Replacing the long-range repulsion in an eight-dot piece of the triangular lattice by a short-range lower bound

The dots, with one orbital each, lie on a triangular grid:

 1   2   3
   4   5   6
         7   8

The 13 nearest-neighbour bonds are 1–2–3, 4–5–6–7–8, 1–4, 2–4, 2–5, 3–5, 3–6, 5–7 and 6–8. The Hamiltonian is H = −t Σ hᵢⱼ + U Σ nᵢ↑nᵢ↓ + Σ Vᵢⱼnᵢnⱼ, where hᵢⱼ = Σσ (c†ᵢσ cⱼσ + h.c.) hops along a bond. Here t = 1 and U = 4, so energies are in units of t. The last sum has each pair of dots once. At r spacings apart, Vᵢⱼ is 1.6/r rounded to 0.01.

E₀ is the lowest energy of this finite extended Hubbard model with seven electrons. How much of the repulsion can a short-range model keep, while staying below it as an operator?

Bounds are rounded outwards (lower ones down, upper ones up), and the uniform repulsion W is rounded down. Errors come from the printed numbers.

Up to one-body terms the repulsion is ½Σᵢⱼ Vᵢⱼnᵢnⱼ, with Vᵢᵢ = U. Its rows for inequivalent dots are:
dot 1: 4.00, 1.60, 0.80, 1.60, 0.92, 0.60, 0.60, 0.46
dot 2: 1.60, 4.00, 1.60, 1.60, 1.60, 0.92, 0.80, 0.60
dot 3: 0.80, 1.60, 4.00, 0.92, 1.60, 1.60, 0.92, 0.80
dot 4: 1.60, 1.60, 0.92, 4.00, 1.60, 0.80, 0.92, 0.60
dot 5: 0.92, 1.60, 1.60, 1.60, 4.00, 1.60, 1.60, 0.92

Put xᵢ = nᵢ − ρᵢ, with ρ = (1.21, 0.62, 1.06, 0.84, 0.6, 0.62, 0.84, 1.21) rounded from the symmetry-averaged density of H's numerical ground state and adjusted so that Σxᵢ = 0; all eigenvalues below are on such neutral vectors. If V − W is positive semidefinite on them, dropping ½x·(V − W)x can only lower the energy. This is Onsager's argument, and it leaves the repulsion W and a one-body potential. The simpler model's ground state, tried in the full H, also gives an upper bound. A uniform on-site W can be as large as V's least eigenvalue, 1.828, whose charge pattern is (0.28, −0.37, 0.09, −0.28, 0.64, −0.37, −0.28, 0.28). With W = 1.82, the dropped term's mean in H's numerical ground state is spread over V's eigenvectors as follows.

eigenvalue v | ⟨x²⟩ along it | ½(v − 1.82)⟨x²⟩
1.828 | 0.5222 | 0.002
1.960 | 0.5103 | 0.036
2.280 | 0.4570 | 0.105
2.286 | 0.4499 | 0.105
2.906 | 0.3901 | 0.212
3.511 | 0.2747 | 0.232
5.134 | 0.1598 | 0.265

A small semidefinite program then chooses, for each of two ranges, a W that is positive semidefinite on neutral vectors and makes that mean nearly least, and V − W ⪰ 0 is checked exactly after rounding. The table has one entry of each symmetry class where some W isn't 0.

dot or pair | V | W on-site | W up to one bond
1 | 4.00 | 2.07 | 3.53
2 | 4.00 | 1.81 | 3.07
3 | 4.00 | 2.07 | 2.77
4 | 4.00 | 2.25 | 3.07
5 | 4.00 | 1.26 | 2.52
1–2 | 1.60 | 0 | 1.00
1–4 | 1.60 | 0 | 1.00
2–3 | 1.60 | 0 | 0.56
2–4 | 1.60 | 0 | 0.80
2–5 | 1.60 | 0 | 0.43
3–5 | 1.60 | 0 | 0.29
4–5 | 1.60 | 0 | 0.45

Each interacting model's energy is certified by Cholesky factorization in every spin sector, in about 2.1 s. The best determinant found gives 15.091, which is 0.539 above the last row's upper bound. Errors are measured from that bound, as shares of this correlation energy.

W | largest eigenvalue of V − W | dropped term's mean in H's state | Σ⟨nᵢ↑nᵢ↓⟩ in the simpler model | E₀ ≥ | E₀ ≤ | lower bound's error
none (Hartree) | 5.13 | 3.472 | 1.55 | 10.435 | 15.335 | 764%
uniform on-site | 3.31 | 0.957 | 1.30 | 13.499 | 14.664 | 195%
on-site | 3.10 | 0.794 | 1.26 | 13.682 | 14.642 | 161%
up to one bond | 0.31 | 0.108 | 1.19 | 14.441 | 14.553 | 21%
all of V | 0.00 | 0.000 | 1.18 | 14.551 | 14.552 | –

Cutting V off in the fluctuations x, while keeping the one-body potential, isn't safe. Taking U alone or U and the bonds' Vᵢⱼ as W leaves least eigenvalues of −2.17 and −2.15 in V − W, and gives energies of about 16.401 and 14.619, both above E₀.